A renormalized lower bound for a spin-½ chain with XX and Z terms

Each site n ∈ ℤ has a spin ½, with Pauli matrices Xₙ, Yₙ, Zₙ, and

H = Σₙ [XₙXₙ₊₁ − Zₙ].

Bound the ground-state energy per site, e, by consistent marginals that a matrix-product tensor compresses.

Bounds are rounded outwards (lower ones down, upper ones up). Gaps come from the printed numbers.

Turning every second spin by π about z makes the summand −XₙXₙ₊₁ − Zₙ, and all below is in that frame. Take the matrix-product state with A(↑) = [[15, 2], [2, 8]] and A(↓) = [[7, −5], [−5, −5]]. On the entries 11, 12, 22 of a symmetric M, its transfer map M → ΣAMAᵀ is [[274, −10, 29], [−5, 114, 41], [29, 82, 89]], with leading eigenvalue 278.46. Contracting with the fixed point [[0.864, 0.008], [0.008, 0.136]] (shown rounded) on both sides gives ⟨XₙXₙ₊₁⟩ = 0.66755 and ⟨Zₙ⟩ = 0.60488, so e ≤ −1.2724. Bond dimension χ = 32 gives e ≤ −1.27323. The best product state found has −1.25000, which puts the correlation energy at about 0.02323. Gaps to −1.27323, in brackets below, are fractions of that.

Minimizing the energy over density matrices of a window whose left and right marginals agree gives e ≥ −1.415 on 2 sites (610%), −1.334 on 3 (262%), −1.307 on 4 (145%), −1.295 on 5 (94%), −1.288 on 6 (64%), −1.284 on 7 (46%) and −1.2815 on 8 (36%), the last in 9 s.

Beyond six sites, keep only ω = (1⊗W⊗1)ρ(1⊗W⊗1)ᵀ, of side 4χ², where W sends the inner spins to the product of their matrices: ↑↑ → [[229, 46], [46, 68]], ↑↓ → [[95, −85], [−26, −50]], ↓↑ → [[95, −26], [−85, −50]], ↓↓ → [[74, −10], [−10, 50]], and so on. If R and L multiply in one more spin's matrix on the right and on the left, the next length's ω′ ⪰ 0 has tr_right ω′ = (1⊗R)ω(1⊗R)ᵀ and tr_left ω′ = (L⊗1)ω(L⊗1)ᵀ. The state is also averaged over the rotation by π about z, which the six-site ρ must respect. The true state meets all these conditions whatever the tensor, so each entry below is a lower bound on e. A column ends when it stalls, closes the gap or reaches a preset length.

sites | side of ρ | the tensor above | a χ = 3 tensor with energy −1.27306 | a χ = 4 tensor with energy −1.27319
8 | 256 | −1.2815 (36%), 0.08 s | −1.2815 (36%), 0.2 s | −1.2815 (36%), 2 s
12 | 4096 | −1.2770 (16%), 0.1 s | −1.2769 (16%), 0.8 s | −1.2769 (16%), 8 s
16 | 65536 | −1.27551 (9.8%), 0.2 s | −1.2753 (8.9%), 1 s | −1.2753 (8.9%), 15 s
24 | 2²⁴ | −1.2747 (6.3%), 0.3 s | −1.27416 (4.0%), 3 s | −1.27415 (4.0%), 31 s
32 | 2³² | −1.2744 (5.0%), 0.5 s | −1.27378 (2.4%), 4 s | not run

Compression leaves a gap of 0.00055 at best in this table, 15 times smaller than the 0.00827 of eight full sites. A random χ = 2 tensor gives −1.2792 (26%) on 12 sites. Altogether −1.27378 ≤ e ≤ −1.27323. The lower bound comes from the table's entry for 32 sites and χ = 3, and the upper from the state with χ = 32, by separate certificates that are not printed.

uncertified mean, in the turned frame | optimum on 32 sites, χ = 3 | a trial state of large χ
XₙXₙ₊₁ | 0.6368 | 0.6369
Zₙ | 0.6370 | 0.6364